Certified correlations of a spin-(½, ½, 1, ½, ½) Heisenberg strip with five sites, one triangle and one hexagon per cell

Each cell n ∈ ℤ has spins aₙ, bₙ, cₙ, dₙ and fₙ of lengths ½, ½, 1, ½ and ½ (ħ = 1), and

H = Σₙ [0.5 aₙ·bₙ + aₙ·cₙ + bₙ·cₙ + aₙ·dₙ + bₙ·fₙ + dₙ·aₙ₊₁ + fₙ·bₙ₊₁].

Bound the mean of O = aₙ·cₙ, averaged over n, in every ground state, and then other correlations.

Bounds are rounded outwards (lower ones down, upper ones up). Widths come from the printed bounds.

The spectrum of O runs from −1 to 0.5. A matrix-product state of bond dimension χ = 48 has energy at most U = −2.7895 per cell. A ground state of H is a trial state for H + tΣₙO, so if that operator's energy is at least L(t), then t⟨O⟩ ≥ L(t) − U.

For t = 1, that operator is the sum of the translates of

K = 0.5 a₂·b₂ + 2 a₂·c₂ + b₂·c₂ + a₂·d₂ + b₂·f₂ + d₁·a₂ + f₁·b₂.

The lowest sectors of K begin at −3.182 for total spin 0, −3.451 for 1 and −3.682 for 2. So ⟨O⟩ ≥ (−3.682 + 2.7895)/1 ≥ −0.893.

For t = −0.5, take

K = 0.5 a₂·b₂ + 0.5 a₂·c₂ + b₂·c₂ + a₂·d₂ + b₂·f₂ + d₁·a₂ + f₁·b₂.

The lowest sectors of K begin at −2.061 for total spin 0, −2.471 for 1 and −2.602 for 2. So ⟨O⟩ ≤ (−2.602 + 2.7895)/(−0.5) ≤ −0.375.

Averaged over translations, any state's density matrix on the consecutive sites a₁, b₁, c₁, d₁, f₁, a₂, b₂, c₂, d₂, f₂ (written a₁…f₂) has equal marginals on its first and last five spins. Minimizing the energy over all such matrices, at round values of t picked with hindsight from the optimization below, gives:

t | L(t) | ⟨O⟩
−1 | −2.506 | ≤ −0.283
−0.5 | −2.550 | ≤ −0.479
−0.2 | −2.6969 | ≤ −0.463
0.2 | −2.9753 | ≥ −0.929
0.5 | −3.217 | ≥ −0.855
1 | −3.651 | ≥ −0.862

With t optimized for each side, and shown rounded, the interval closes as follows. Each row rests on separate certificates, which are not printed. Widths are fractions of the operator's spectral range.

best cluster tried of each length, by L(0) | L(0) | best t (lower, upper) | ⟨O⟩ | width | time
d₁…f₂ | −2.87501 | 1.02, −0.529 | −0.893 to −0.376 | 34% | 0.1 s
d₁…a₃ | −2.863 | 0.96, −0.467 | −0.891 to −0.422 | 31% | 0.2 s
b₁…f₂ | −2.845 | 0.816, −0.4029 | −0.871 to −0.434 | 29% | 0.6 s
a₁…f₂ | −2.829 | 0.61, −0.344 | −0.852 to −0.501 | 23% | 2 s

Without any U, a₁…f₂ allows −1 to 0.5; with U = −1.87499 (χ = 1), −1 to 0.475; with U = −2.446 (χ = 2), −1 to 0.054; with U = −2.777 (χ = 4), −0.870 to −0.467.

The same method bounds other means. The last two columns, from the density matrix that gives L(0) and from the trial state, are uncertified.

operator | spectral range | proved on a₁…f₂ | width | at L(0) | trial state
aₙ·bₙ | 1 | 0.072 to 0.220 | 15% | 0.161 | 0.175
aₙ·cₙ | 1.5 | −0.852 to −0.501 | 23% | −0.701 | −0.731
aₙ·dₙ | 1 | −0.512 to −0.233 | 28% | −0.377 | −0.354
cₙ·dₙ | 1.5 | 0.292 to 0.483 | 13% | 0.420 | 0.421
fₙ·aₙ₊₁ | 1 | −0.256 to −0.019 | 24% | −0.138 | −0.147
cₙ·aₙ₊₁ | 1.5 | −0.498 to −0.128 | 25% | −0.319 | −0.293
bₙ·aₙ₊₁ | 1 | −0.010 to 0.215 | 23% | 0.124 | 0.110
fₙ·dₙ₊₁ | 1 | 0.014 to 0.238 | 22% | 0.157 | 0.171
aₙ·aₙ₊₁ | 1 | 0.068 to 0.246 | 18% | 0.203 | 0.144

These averages over n have consequences. The term 0.5 aₙ·bₙ has a positive mean energy, at least 0.036. The spins aₙ and cₙ are entangled for at least some n, as −0.501 < −0.5, the limit for separable states. The sign of ⟨bₙ·aₙ₊₁⟩ stays open.